Slowest relaxation of a stirred mixture of 3 species

N particles react by
A + B ⇌ A + C, k = 1 forward, 3 back
A + B ⇌ 2B, k = 3 forward, 1 back
A + C ⇌ 2B, k = 9 forward, 1 back
A + C ⇌ 2C, k = 1 forward, 1 back
2B ⇌ B + C, k = 1 forward, 3 back
B + C ⇌ 2C, k = 1 forward, 3 back
at rates k·nn′/N, or k·n(n − 1)/N for like reactants. Bound the master equation's least nonzero decay rate Δ, over all compositions, as N → ∞.

All bounds are rounded outwards (lower ones down, upper ones up). The percentage width comes from the printed bounds.

Write dp/dt = −Hp/N. Detailed balance holds at A:B:C = 1:3:1, so H is similar to a sum of positive terms hᵢⱼ, one for each pair of particles. Two particles: H = [[4,−3,−2,0,0], [−1,13,−2,0,−2], [−3,−9,6,−3,0], [0,0,−2,4,−6], [0,−1,0,−1,8]] on AB,AC,BB,BC,CC; and H = 0 on any other pair. So a pair term has norm at most 15.446.

Upper bounds. The fractions obey a′ = −3ab − 10ac + 2b² + c², b′ = 2ab + 21ac − 4b² + 2bc + 3c², c′ = ab − 11ac + 2b² − 2bc − 4c². Near an equilibrium, linear observables are eigenfunctions up to an error of order 1/√N, so each nonzero eigenvalue x of the linearized dynamics is at least Δ. Among the species present, its matrix is minus the Jacobian. For absent species it is instead minus the rate matrix of one such particle in that background, which counts as lost when a reaction leaves two of them. For example, by composition A:B:C,
1:0:0 has [[0,0,0], [0,4,−3], [0,−1,13]], x(x² − 17x + 49) = 0, so Δ ≤ (17 − √93)/2 ≤ 3.679.
1:3:1 has [[19,−9,8], [−27,20,−33], [8,−11,25]]/5, x(5x² − 64x + 137) = 0, so Δ ≤ (32 − √339)/5 ≤ 2.7177.

Lower bounds. H² sums products of pair terms that coincide (≥ 0), share one particle (T) or are disjoint (R ≥ 0). If T + tR ≥ κH for n particles and some fixed t, averaging over the n-subsets of N particles gives T + tR(n − 3)/(N − 3) ≥ κH(N − 2)/(n − 2). For large N the left side is at most H², so Δ ≥ κ/(n − 2). For n = 3, κ is the least generalized eigenvalue away from the zero mode. On the class of connected states on which H acts:
AAB,AAC,ABB,ABC,ACC,BBB,BBC,BCC,CCC: H = [[8,−6,−2,0,0,0,0,0,0], [−2,26,−2,0,−2,0,0,0,0], [−6,−18,14,−6,0,−6,0,0,0], [0,0,−4,21,−12,−6,−2,−2,0], [0,−2,0,−2,34,0,−2,0,−6], [0,0,−6,−9,0,18,−6,0,0], [0,0,0,−3,−18,−6,14,−12,0], [0,0,0,−1,0,0,−4,16,−18], [0,0,0,0,−2,0,0,−2,24]], T = [[38,−102,−18,6,6,12,0,0,0], [−34,344,−40,8,−78,12,4,0,12], [−54,−360,188,−93,72,−114,36,6,0], [12,48,−62,306,−486,−90,−4,−20,90], [2,−78,8,−81,776,24,−56,24,−222], [36,108,−114,−135,216,252,−114,54,0], [0,36,36,−6,−504,−114,200,−222,216], [0,0,2,−10,72,18,−74,214,−504], [0,4,0,5,−74,0,8,−56,408]], κ = 0.7362
So Δ ≥ 0.736.

Lower bounds on Δ as n grows. Knabe's version uses only the n-particle gap ε and the pair term's norm, and the other columns are κ/(n − 2):
n | largest matrix | gap ε of H ≥ | Knabe (ε − 15.446)/(n − 2) | t = 0 | t = 1 | t = 100 | seconds
3 | 9 | 5.32 | none | 0.736 | 0.736 | 0.736 | 0.03
4 | 14 | 7.228 | none | 0.944 | 1.20 | 2.08 | 0.03
5 | 20 | 9.425 | none | 1.04 | 1.51 | 2.51 | 0.03
7 | 35 | 14.66 | none | 1.14 | 1.98 | 2.700 | 0.03
10 | 65 | 23.21 | 0.9705 | 1.20 | 2.36 | 2.7131 | 0.04
15 | 135 | 36.98 | 1.65 | 1.23 | 2.52 | 2.7150 | 0.1
25 | 350 | 64.23 | 2.12 | 1.26 | 2.61 | 2.7162 | 0.7

So 2.7162 ≤ Δ ≤ 2.7177, a width of 0.055% of the upper bound. A worst state (uncertified) at n = 25, t = 100 has mean composition 21:58:21%, against 20:60:20% for the best equilibrium above.